Sturmian bounds for H₄³⁺ as a kite

Nuclei 1,2 (charge 1) are at height z = 0, 1.5 from the z axis, at azimuths 0° and 180°; nucleus 3 (charge 1) is at (0,0,4.5); nucleus 4 (charge 1) is at (0,0,−3). They are held fixed. An electron in ℝ³, at distances r₁, …, r₄ from them, has H = −½Δ − 1/r₁ − 1/r₂ − 1/r₃ − 1/r₄ in atomic units. We enclose its ground energy E.

Bounds are rounded outwards (lower ones down, upper ones up), and the ratios Mv/v up for E's lower bound and down for its upper one. Gaps and percentages of −E come from the printed bounds.

The point group C₂v makes the sites within {1,2} equivalent. The table gives the distances Rᵢⱼ, the potential of the other charges Zⱼ, and ⟨H⟩ (rounded up) in each nucleus's own 1s orbital. Distances, overlaps and matrices are shown rounded, but used unrounded.
site | to 1 | to 2 | to 3 | to 4 | Σ Zⱼ/Rᵢⱼ | 1s energy
1 | 0 | 3 | 4.74 | 3.35 | 0.842 | −1.33
3 | 4.74 | 4.74 | 0 | 7.5 | 0.555 | −1.05
4 | 3.35 | 3.35 | 7.5 | 0 | 0.730 | −1.22
Site 1 gives E ≤ −1.33, and merging all 4 units of charge gives E ≥ −8.

In the inner product of −½Δ + k²/2, k/rᵢ = Σₙ Pᵢₙ/n, where Pᵢₙ projects on the n² Sturmians of shell n about site i (hydrogen orbitals, all with exponent k). So H ≥ −k²/2 exactly when K = Σ ZᵢPᵢₙ/n is at most k (Birman–Schwinger). Past shell N, replacing 1/n by 1/(N+1) raises K and gives a lower bound on E, while replacing it by 0 gives an upper bound. As Σₙ Pᵢₙ = 1, either leaves a finite matrix.

For N = 1, K ≤ 2 + ½Σ ZᵢPᵢ₁, and that sum's nonzero eigenvalues are those of Mᵢⱼ = S(Rᵢⱼ)Zⱼ, with the overlap S(R) = (1+kR)e^(−kR). For a positive v, the top one lies between the least and greatest (Mv)ᵢ/vᵢ (Collatz–Wielandt). At k = 2.55, S(3) = 0.0041, S(3.35) = 0.0018 and the rest are under 0.0005. With v = 1 the greatest ratio is 1.007. So K ≤ 2 + 1.007/2 ≤ 2.55, and E ≥ −3.25125.
For the upper bound, K ≥ Σ ZᵢPᵢ₁. At k = 1.2, S(3) = 0.126, S(3.35) = 0.090, S(4.74) = 0.023 and S(7.5) = 0.0012. Here are M, with its columns summed over equivalent sites, and a v:
M | 1,2 | 3 | 4 | v | Mv/v
1 | 1.126 | 0.023 | 0.090 | 5 | 1.202
3 | 0.045 | 1 | 0.001 | 1 | 1.230
4 | 0.180 | 0.001 | 1 | 4 | 1.224
So K reaches 1.202 ≥ 1.2, and E ≤ −0.72.

More shells, with k tuned, give these bounds in interval arithmetic. Only functions invariant under C₂v are needed, as the ground state is positive.
N | functions | tail 4/(N+1) | lower | upper | gap/(−E) | time
1 | 3 | 2 | −3.14 | −0.72 | 166% | 20 ms
2 | 10 | 4/3 | −2.04 | −0.95 | 75% | 10 ms
3 | 24 | 1 | −1.67 | −1.17 | 34% | 20 ms
4 | 46 | 4/5 | −1.55 | −1.29 | 18% | 20 ms
6 | 124 | 4/7 | −1.483 | −1.421 | 4.3% | 40 ms
8 | 260 | 4/9 | −1.471 | −1.446 | 1.7% | 90 ms
12 | 770 | 4/13 | −1.4638 | −1.4553 | 0.58% | 1.0 s
16 | 1704 | 4/17 | −1.4621 | −1.4582 | 0.27% | 5.3 s
From N = 8 to 16 the gap falls like N^−2.7. The upper bound passes site 1's −1.33 by N = 6. An uncertified Ritz calculation in 208 Gaussians gives −1.4606.

A cut only misprices the weight beyond it. Here, uncertified, are the N = 16 trial state's weights ⟨Pᵢₙ⟩ in percent, the Gaussians' ⟨1/rᵢ⟩ = −∂E/∂Zᵢ, and the same derivative of the N = 2 lower bound.
site | n=1 | 2 | 3 | 4 | 5 | 6 | 7 | n>7 | ⟨1/rᵢ⟩ | at N=2
1 | 34.5 | 24.1 | 21.3 | 11.7 | 2.6 | 2.0 | 1.0 | 2.8 | 0.644 | 1.14
3 | 0.1 | 0.6 | 3.8 | 14.6 | 29.0 | 26.3 | 10.6 | 15.0 | 0.204 | 0.637
4 | 10.5 | 14.6 | 27.1 | 27.9 | 9.8 | 2.7 | 1.8 | 5.6 | 0.412 | 0.924
So ⟨−½Δ⟩ ≈ −1.461 + 2×0.644 + 0.204 + 0.412 ≈ 0.44. Cutting only some sites from 12 shells to 2 drops the lower bound from −1.464 to −1.664 for {3} (14% of −E), −1.588 for {1,2} (8.5%) and −1.555 for {4} (6.2%).

Changing the charge of {1,2}, at N = 12:
charge | E
0.25 | [−0.798, −0.781]
0.5 | [−0.969, −0.955]
0.75 | [−1.1786, −1.1704]
1 | [−1.4638, −1.4553]
1.25 | [−1.821, −1.803]
1.5 | [−2.240, −2.206]
E is concave in it, with slope −2⟨1/r₁⟩. So the chords from 1 to 0.75 and 1.25 prove 0.55 ≤ ⟨1/r₁⟩ ≤ 0.732.